Electrons at fillings 1/7, 2/7 and 1/2 of a Landau level that is 75% n = 1 and 25% n = 0, near a stronger dielectric

Spin-polarized electrons on the infinite plane are confined to a Landau level that is 75% n = 1 and 25% n = 0, with ν particles per flux quantum. Lengths are in magnetic lengths ℓ, and energies in e²/ℓ. A half-space with 9 times the host's permittivity begins at distance 1, which gives each unit charge an image −0.8. The pair potential is v(r) = 1/r − 0.8/√(r² + 4), with transform v̂(k) = 2π(1 − 0.8 exp(−2k))/k. The level's form factor is F = 1 − (3/8)x, with x = k². We bound ε, the least interaction energy per particle less the uniform mean field, in this projected model.

Bounds are rounded outwards: lower ones and their terms down, and upper ones (the trial states' energies) up. Gaps and percentages come from the printed numbers.

The guiding centres Rⱼ have a structure factor s = ⟨|Σⱼ exp(ik·Rⱼ)|²⟩/N ≥ 0, averaged over angles and without the mean density's peak. Write x = k² and [f] = ∫s f exp(−x/2) dx. A particle has on average aₘ = 2ν − 2(−1)ᵐ + [Lₘ] ≥ 0 partners of relative angular momentum m, with Laguerre's Lₘ(x). The statistics make aₘ = 0 for even m. With U = (1 − (3/8)x)² v̂/(4π), ε = ε₀ + [U]/2, where ε₀ = −½∫U exp(−x/2) dx = −0.27786, rounded down. Since s ≥ 0, any W ≤ U has [W] ≤ [U]. A certificate is a W whose moment the constraints bound from below. Interval arithmetic proves each inequality for all x > 0.

Those are the pair constraints. For three-fermion operators O, ⟨O†O + OO†⟩ ≥ 0 gives matrix conditions on the same unknowns. T2 is for a pair with odd m and a hole with angular momentum j about it, up to some m + j. Its diagonal is aₘ/4 + [ψ] ≥ 1, where ψ = 2(i!/(i + l)!) xˡ Lᵢ⁽ˡ⁾(x)² exp(−x/2), i = min(m, j) and l = |m − j|. T1 is for three particles, up to some total angular momentum, and starts with 3a₁ + a₃ ≥ 16 − 16/(3ν).

ν = 1/7.
W = 0.2561L₀ + 0.1308L₁ + 0.1071L₂ + 0.0332L₃ + 0.0116L₄ + 0.0038L₅ = 0.5426 − 0.51x + 0.3143x²/2 − 0.1176x³/6 + 0.0306x⁴/24 − 0.0038x⁵/120 ≤ U

x | 0.5 | 1.3 | 2 | 5.1 | 7 | 13.1
U | 0.3760 | 0.1058 | 0.0211 | 0.1827 | 0.4970 | 2.113
W | 0.3245 | 0.1056 | 0.0138 | 0.1824 | 0.4792 | 2.099

So [W] = 0.414 − 1.0852ν + 0.1308a₁ + 0.0332a₃ + 0.0038a₅, and ε ≥ −0.27786 + 0.12948 = −0.14838.

ν = 2/7.
W = 0.1619L₀ + 0.0701L₁ + 0.0682L₂ + 0.0104L₃ = 0.3106 − 0.2377x + 0.0994x²/2 − 0.0104x³/6 ≤ U

x | 0.5 | 1 | 2.2 | 4 | 8.5 | 15
U | 0.3760 | 0.1742 | 0.0099 | 0.0616 | 0.8187 | 2.761
W | 0.2040 | 0.1209 | 0.0098 | 0.0441 | 0.8165 | 2.078

So [W] = 0.2992 − 0.6212ν + 0.0701a₁ + 0.0104a₃, and ε ≥ −0.27786 + 0.06085 = −0.21701.

ν = 1/2. Use T2 for m = 1 and j = 3, with ψ = (1/3)x²(3 − x)² exp(−x/2). The optimum with pair constraints alone violates it, with a₁/4 + [ψ] = 0.796.
W = 0.0713L₀ + 0.027L₁ + 0.0424L₂ + 0.0079L₃ + 0.0132ψ = 0.1486 − 0.1355x + 0.0661x²/2 − 0.0079x³/6 + 0.0132ψ ≤ U

x | 0.5 | 1 | 2 | 3.2 | 5 | 7 | 10 | 15
U | 0.3760 | 0.1742 | 0.0211 | 0.0109 | 0.1696 | 0.4970 | 1.194 | 2.761
W | 0.0943 | 0.0555 | 0.0057 | 0.0107 | 0.1689 | 0.4721 | 0.9272 | 1.187

So [W] ≥ 0.06433 + 0.0132(a₁/4 + [ψ] − 1) + 0.0079(3a₁ + a₃ − 16/3), and ε ≥ −0.27786 + 0.03216 = −0.24570.

Upper bounds come from Hartree–Fock states. Uniform occupation gives νε₀, and each density wave adds its direct energy less its exchange. Each crystal starts as named and is iterated towards self-consistency, which changes its pattern where marked.

State | ν = 1/7 | ν = 2/7 | ν = 1/2
uniform occupation | −0.0396 | −0.0793 | −0.1389
stripes | −0.1162 (period 5.4) | −0.1667 (period 4.5) | −0.2067 (period 4.2)
triangular Wigner crystal | −0.1378 | −0.1886 | −0.2107
triangular crystal of 2-particle bubbles | −0.1296 (relaxed to a honeycomb) | −0.1479 | −0.2078
triangular crystal of 3-particle bubbles | – | −0.1033 | −0.1954

Optimized lower bounds follow, first from the pair constraints up to a given m, and last with one group of them left out.

Constraints | ν = 1/7 | ν = 2/7 | ν = 1/2 | Time
s ≥ 0 alone | −0.2779 | −0.2779 | −0.2779 | –
m ≤ 1 | −0.2737 | −0.2779 | −0.2779 | 0.07 s
m ≤ 3 | −0.1638 | −0.2168 | −0.2527 | 0.06 s
m ≤ 5 | −0.1482 | −0.2151 | −0.2478 | 0.05 s
m ≤ 7 | −0.1439 | −0.2144 | −0.2475 | 0.07 s
m ≤ 11 | −0.1425 | −0.2141 | −0.2473 | 0.1 s
m ≤ 15 | −0.1425 | −0.2139 | −0.2473 | 0.1 s
m ≤ 19 | −0.1424 | −0.2138 | −0.2472 | 0.1 s
pairs and T1 to 15 | −0.1424 | −0.2138 | −0.2371 | 0.2 s
pairs and T2 to 4 | −0.1424 | −0.2138 | −0.2459 | 0.2 s
pairs and T2 to 10 | −0.1424 | −0.2074 | −0.2356 | 0.4 s
pairs and T1 to 15 and T2 to 16 | −0.1423 | −0.2056 | −0.2341 | 1.5 s
m ≤ 19 without the statistics' zeros | −0.1425 | −0.2146 | −0.2505 | –
m ≤ 19 without aₘ ≥ 0 | −0.2259 | −0.2346 | −0.2476 | –

With gaps relative to the best trial state's gain over uniform occupation:
At ν = 1/7, −0.1423 ≤ ε ≤ −0.1378 (4.6%); T1 and T2 close 2.2% of the gap that pairs leave.
At ν = 2/7, −0.2056 ≤ ε ≤ −0.1886 (16%); T1 and T2 close 33% of the gap that pairs leave.
At ν = 1/2, −0.2341 ≤ ε ≤ −0.2107 (33%); T1 and T2 close 36% of the gap that pairs leave.

The first amplitudes at the relaxations' optima are uncertified, and 0 means under 0.0005.

m | 1 | 3 | 5 | 7
pseudopotential Vₘ | 0.234 | 0.114 | 0.0681 | 0.0511
ν = 1/7: aₘ with pair constraints | 0 | 0 | 0 | 0
with T1 and T2 | 0 | 0 | 0 | 0
in the best trial state | 0 | 0.01 | 0.10 | 0.39
ν = 2/7: aₘ with pair constraints | 0 | 0 | 2.73 | 3.58
with T1 and T2 | 0 | 0.52 | 2.63 | 1.22
in the best trial state | 0.13 | 0.89 | 1.81 | 1.74
ν = 1/2: aₘ with pair constraints | 0.28 | 3.95 | 2.84 | 0
with T1 and T2 | 0.71 | 3.19 | 2.03 | 1.29
in the best trial state | 1.17 | 2.57 | 1.99 | 1.50